Proving the ground-state spin of a dimer of edge-sharing t₂g ions with nine electrons as the crystal field varies

The cluster has six orbitals and nine electrons, with model parameters in eV:
- ion A: orbitals xz, yz and xy at ε = 0, with xy raised by 0.3; U = 3, J = 0.7
- ion B: orbitals xz, yz and xy at ε = −1, with xy raised by 0.3; U = 3, J = 0.7
Each atom has Σ εᵢnᵢ + U Σ nᵢ↑nᵢ↓, plus Kanamori's (U − 5J/2)nᵢnⱼ − 2J Sᵢ·Sⱼ + J(c†ᵢ↑c†ᵢ↓cⱼ↓cⱼ↑ + h.c.) for each pair of its orbitals. The hopping −t Σσ (c†ᵢσ cⱼσ + h.c.) has t = 1.4 for A(xy)–B(xy); t = −0.2 for A(xz)–B(yz) and A(yz)–B(xz).

Let H(λ) be this Hamiltonian with λ eV added to the levels of A(xz) and B(xz). E(S) is the finite model's lowest energy with nine electrons and total spin S. Which spin is lowest at each point of 0 ≤ λ ≤ 5?

Lower bounds are rounded down, intervals where the spin is proved are rounded inwards, and those that contain a crossing outwards. Percentages come from the printed intervals.

Values on a grid prove nothing in between, but each E is a minimum of functions linear in λ, and so is concave. It therefore lies above the chord through any two lower bounds, between their points, and below the straight line ⟨H(λ)⟩ of any one trial state, whose slope is that state's occupation of the raised orbitals. The lower bounds below come from verified Cholesky factorizations (the numbers of multiplets are 70 for S = 1/2 and 20 for S = 3/2; 0.1 s in all), and the lines from the lowest state at each point, rounded upwards.

λ | E(1/2) ≥ | line above E(1/2) | E(3/2) ≥ | line above E(3/2)
0 | 18.9832 | 18.9833 + 3.9326λ | 19.4848 | 19.4849 + 3.0001λ
0.5 | 20.4977 | 18.9906 + 3.0144λ | 20.7162 | 19.6386 + 2.1554λ
0.74 | 21.2201 | 18.9957 + 3.0062λ | 21.2228 | 19.6846 + 2.0789λ
1 | 21.9979 | 19.9883 + 2.0097λ | 21.7584 | 19.7128 + 2.0457λ
2 | 24.0047 | 19.995 + 2.005λ | 23.7825 | 19.7566 + 2.013λ
3 | 25.9941 | 22.7633 + 1.077λ | 25.7915 | 19.7728 + 2.0063λ
3.215 | 26.2243 | 22.8012 + 1.0648λ | 26.2228 | 19.7751 + 2.0056λ
5 | 28.0795 | 22.9579 + 1.0244λ | 29.7994 | 19.787 + 2.0025λ

The lines above E(3/2) from λ = 2 and 3 meet at λ ≈ 2.41791, at a height of 24.6239. The rival chord, under E(1/2), is at 24.8361 there and clears both ends too, so S = 3/2 on that whole interval. Between λ = 5 and 3.215, the chord under E(3/2) minus the line 22.9579 + 1.0244λ above E(1/2) goes from 1.7195 to −0.028546, which gives S = 1/2 from 5 down to 3.245. Between λ = 1 and 0.74, the chord under E(1/2) minus the line 19.7128 + 2.0457λ above E(3/2) goes from 0.2394 to −0.006518, which gives S = 3/2 from 1 down to 0.747. The points were chosen one at a time, each near the middle of a long stretch that was still open. Using every interval's chords and the lines from its two ends, they decide this much:

point added | proved | share of the range left open
0 and 5 | S = 1/2 on (0, 0.26) and (3.35, 5) | 62%
2 | S = 1/2 on (0, 0.28) and (3.25, 5); S = 3/2 on (1.56, 2.33) | 44%
1 | S = 1/2 on (0, 0.3) and (3.25, 5); S = 3/2 on (0.76, 2.33) | 28%
3 | S = 1/2 on (0, 0.3) and (3.22, 5); S = 3/2 on (0.76, 3.21) | 9.4%
0.5 | S = 1/2 on (0, 0.734) and (3.219, 5); S = 3/2 on (0.75, 3.21) | 0.50%
0.74 | S = 1/2 on (0, 0.742) and (3.219, 5); S = 3/2 on (0.744, 3.21) | 0.22%
3.215 | S = 1/2 on (0, 0.7426) and (3.2169, 5); S = 3/2 on (0.7432, 3.2162) | 0.026%

The doublet and the quartet cross somewhere in 0.7426 ≤ λ ≤ 0.7432. At λ = 0.74 their lines' slopes are 3.0062 and 2.0789, so raising λ favours the quartet. The quartet and the doublet cross somewhere in 3.2162 ≤ λ ≤ 3.2169. At λ = 3.215 their lines' slopes are 2.0056 and 1.0648, so raising λ favours the doublet.